A quantum dot of 17 unit cubes in two layers

Layer 1:
· · · ·
· A B ·
C D E ·
F G H ·

Layer 2:
· I · ·
· J K L
M N O P
· · Q ·

Layers are stacked along z, with x to the right and y up the page. Bound the lowest eigenvalue λ of the continuum −∇² in the union of A to Q, with ψ = 0 on its surface. Where is the coarse lower bound's slack?

Bounds are rounded outwards (lower ones down, upper ones up). Gaps come from the printed bounds.

Enlarging the dot lowers λ, so the enclosing 4×4×2 box gives λ ≥ π²(1/16 + 1/16 + 1/4) ≥ 3.701. The ball of the same volume 17, with a radius just under 1.5951, lies lower too (Faber–Krahn), so λ ≥ π²/1.5951² ≥ 3.879. Along a wall-to-wall chord of length ℓ, the kinetic energy is at least π²/ℓ² per unit probability. Summed over the axis-parallel chords through a point, 1/ℓ² is 1/16 + 1/9 + 1/4 = 61/144 in N and O; 1/9 + 1/9 + 1/4 = 17/36 in D, E, H, J and K; 1/9 + 1/4 + 1/4 = 11/18 in A, B and C; 1/9 + 1/9 + 1 = 11/9 in G; 1/16 + 1/4 + 1 = 21/16 in M and P; 1/9 + 1/4 + 1 = 49/36 in F, L and Q; and no less in I. So λ ≥ 61π²/144 ≥ 4.180.

A plane section, which costs at least its own lowest level (certified separately), can replace two of the chords. Each cube then pays for its section and for the chord normal to it.

normal | sections and their lower bounds | a cheapest cube | λ ≥
x | BEHKOQ 3.56; ADGIJN 4.49; CFM 9.58; LP 12.33 | O: 3.56 + π²/16 | 4.17
y | CDEMNOP 3.49; ABJKL 4.69; FGHQ 9.35; I 19.73 | D: 3.49 + π²/9 | 4.58
z | ABCDEFGH 2.72; IJKLMNOPQ 3.13 | A: 2.72 + π²/4 | 5.18

The inscribed 2×2×2 box ABDEJKNO gives λ ≤ 3π²/4 ≤ 7.403. A better trial state mixes the normalized ground states of four boxes, each extended by zero: u₁ on ABDEJKNO (2×2×2, level 7.403), u₂ on BEHKOQ (1×3×2, level 13.44), u₃ on CDEFGH (3×2×1, level 13.44) and u₄ on CDEMNO (3×1×2, level 13.44). Where they overlap, (∫uᵢuⱼ, ∫∇uᵢ·∇uⱼ) is (0.486, 2.94) for u₁u₂ and u₁u₄; (0.154, 0.170) for u₁u₃; (0.174, 0.812) for u₂u₃; (0.256, 1.20) for u₂u₄; (0.360, 2.18) for u₃u₄. These are rounded to the safe side, and ψ = 10u₁ + u₂ + 2u₃ + u₄ has ∫ψ² ≥ 134.248 and ∫|∇ψ|² ≤ 959.708, so λ ≤ 7.149.

Hersch's method gives each shared face its own number p, and adds p∫ψ² over that face to the energy on one side and −p∫ψ² on the other, which changes nothing in total. Each cube then separates into intervals with these Robin coefficients at their ends (∞ at walls), and λ is at least the lowest cube's level. The table gives each interval's two coefficients and its ground state, with rounded constants and coordinates measured within the cube, and adds up the exact levels, each rounded down.

cube | x ends: ground state | y | z | level ≥
A | (∞, 0): sin(πx/2) | (−0.5, ∞): sin(1.17(1−y)) | (∞, −0.1): sin(1.50z) | 2.46 + 1.35 + 2.26 = 6.07
B | (0, ∞): cos(πx/2) | (−0.3, ∞): sin(1.35(1−y)) | (∞, −0.3): sin(1.35z) | 2.46 + 1.82 + 1.82 = 6.10
C | (∞, −1.8): sinh(1.68x) | (2.1, ∞): sin(2.31(1−y)) | (∞, 0.8): sin(1.96z) | −2.82 + 5.33 + 3.83 = 6.34
D | (1.8, −0.1): sin(0.973x + 0.50) | (2, 0.5): cos(1.34y − 0.98) | (∞, 0.4): sin(1.79z) | 0.94 + 1.79 + 3.20 = 5.93
E | (0.1, ∞): sin(1.63(1−x)) | (1.3, 0.3): cos(1.12y − 0.86) | (∞, −0.2): sin(1.43z) | 2.66 + 1.25 + 2.05 = 5.96
F | (∞, −0.9): sin(0.542x) | (∞, −2.1): sinh(2.03y) | (∞, ∞): sin(πz) | 0.29 − 4.12 + 9.86 = 6.03
G | (0.9, −0.6): sinh(0.467x + 0.58) | (∞, −2): sinh(1.92y) | (∞, ∞): sin(πz) | −0.22 − 3.67 + 9.86 = 5.97
H | (0.6, ∞): sin(1.88(1−x)) | (∞, −1.3): sinh(0.978y) | (∞, 0.7): sin(1.92z) | 3.53 − 0.96 + 3.68 = 6.25
I | (∞, ∞): sin(πx) | (−3.7, ∞): sinh(3.70(1−y)) | (∞, ∞): sin(πz) | 9.86 − 13.66 + 9.86 = 6.06
J | (∞, 0.2): sin(1.69x) | (−0.6, 3.7): sin(0.653(1−y) + 0.17) | (0.1, ∞): sin(1.63(1−z)) | 2.85 + 0.42 + 2.66 = 5.93
K | (−0.2, 2.3): sin(0.969(1−x) + 0.40) | (−0.2, ∞): sin(1.43(1−y)) | (0.3, ∞): sin(1.74(1−z)) | 0.93 + 2.05 + 3.03 = 6.01
L | (−2.3, ∞): sinh(2.25(1−x)) | (−0.5, ∞): sin(1.17(1−y)) | (∞, ∞): sin(πz) | −5.06 + 1.35 + 9.86 = 6.15
M | (∞, −2.1): sinh(2.03x) | (∞, ∞): sin(πy) | (−0.8, ∞): sin(0.759(1−z)) | −4.12 + 9.86 + 0.57 = 6.31
N | (2.1, −0.2): sin(0.940x + 0.42) | (∞, 0.6): sin(1.88y) | (−0.4, ∞): sin(1.26(1−z)) | 0.88 + 3.53 + 1.59 = 6.00
O | (0.2, 2.7): sin(1.28(1−x) + 0.44) | (2.2, 0.2): sin(1.22y + 0.51) | (0.2, ∞): sin(1.69(1−z)) | 1.64 + 1.49 + 2.85 = 5.98
P | (−2.7, ∞): sinh(2.67(1−x)) | (∞, 0.5): sin(1.84y) | (∞, ∞): sin(πz) | −7.16 + 3.37 + 9.86 = 6.07
Q | (∞, ∞): sin(πx) | (∞, −2.2): sinh(2.14y) | (−0.7, ∞): sin(0.921(1−z)) | 9.86 − 4.58 + 0.84 = 6.12

Hence λ ≥ 5.93, set by D and J, which beats the planes' 5.18. Subdividing tightens this. Each row below uses the optimal p on its grid for the lower bound, and Rayleigh–Ritz with piecewise triquadratic functions for the upper one. Graded parts grow as 1:3:5 from both ends.

parts per side | numbers p | functions | lower | upper | gap/upper | time
1 | 26 | 55 | 6.01 | 6.60 | 8.9% | 10 ms
2 equal | 308 | 727 | 6.16 | 6.49 | 5.1% | 50 ms
4 equal | 2864 | 7183 | 6.29 | 6.45 | 2.5% | 0.9 s
4 graded | 2864 | 7183 | 6.33 | 6.44 | 1.7% | 1.0 s
6 graded | 10116 | 25895 | 6.378 | 6.432 | 0.84% | 10 s

With undivided cubes, the best p makes all 17 levels equal, and their Lagrange multipliers act as probabilities. On the best trial state the 17 inequalities have a total slack of 6.432 − 6.01 ≈ 0.42. The shares, uncertified, are:

cube | multiplier | trial probability | slack
D | 17.4% | 16.1% | 25.1%
O | 15.5% | 15.3% | 22.5%
E | 13.6% | 14.4% | 6.4%
N | 12.5% | 12.8% | 12.2%
K | 9.4% | 10.2% | 7.1%
J | 8.7% | 9.2% | 6.9%
A | 7.6% | 8.6% | 1.7%
B | 7.2% | 8.5% | 1.3%
H | 1.9% | 1.3% | 3.9%
G | 1.6% | 0.9% | 2.9%
C | 1.3% | 0.8% | 3.1%
Q | 1.0% | 0.6% | 2.2%
M | 0.7% | 0.4% | 1.1%
P | 0.7% | 0.4% | 1.7%
L | 0.5% | 0.3% | 0.9%
F | 0.3% | 0.1% | 0.2%
I | 0.1% | 0.1% | 0.8%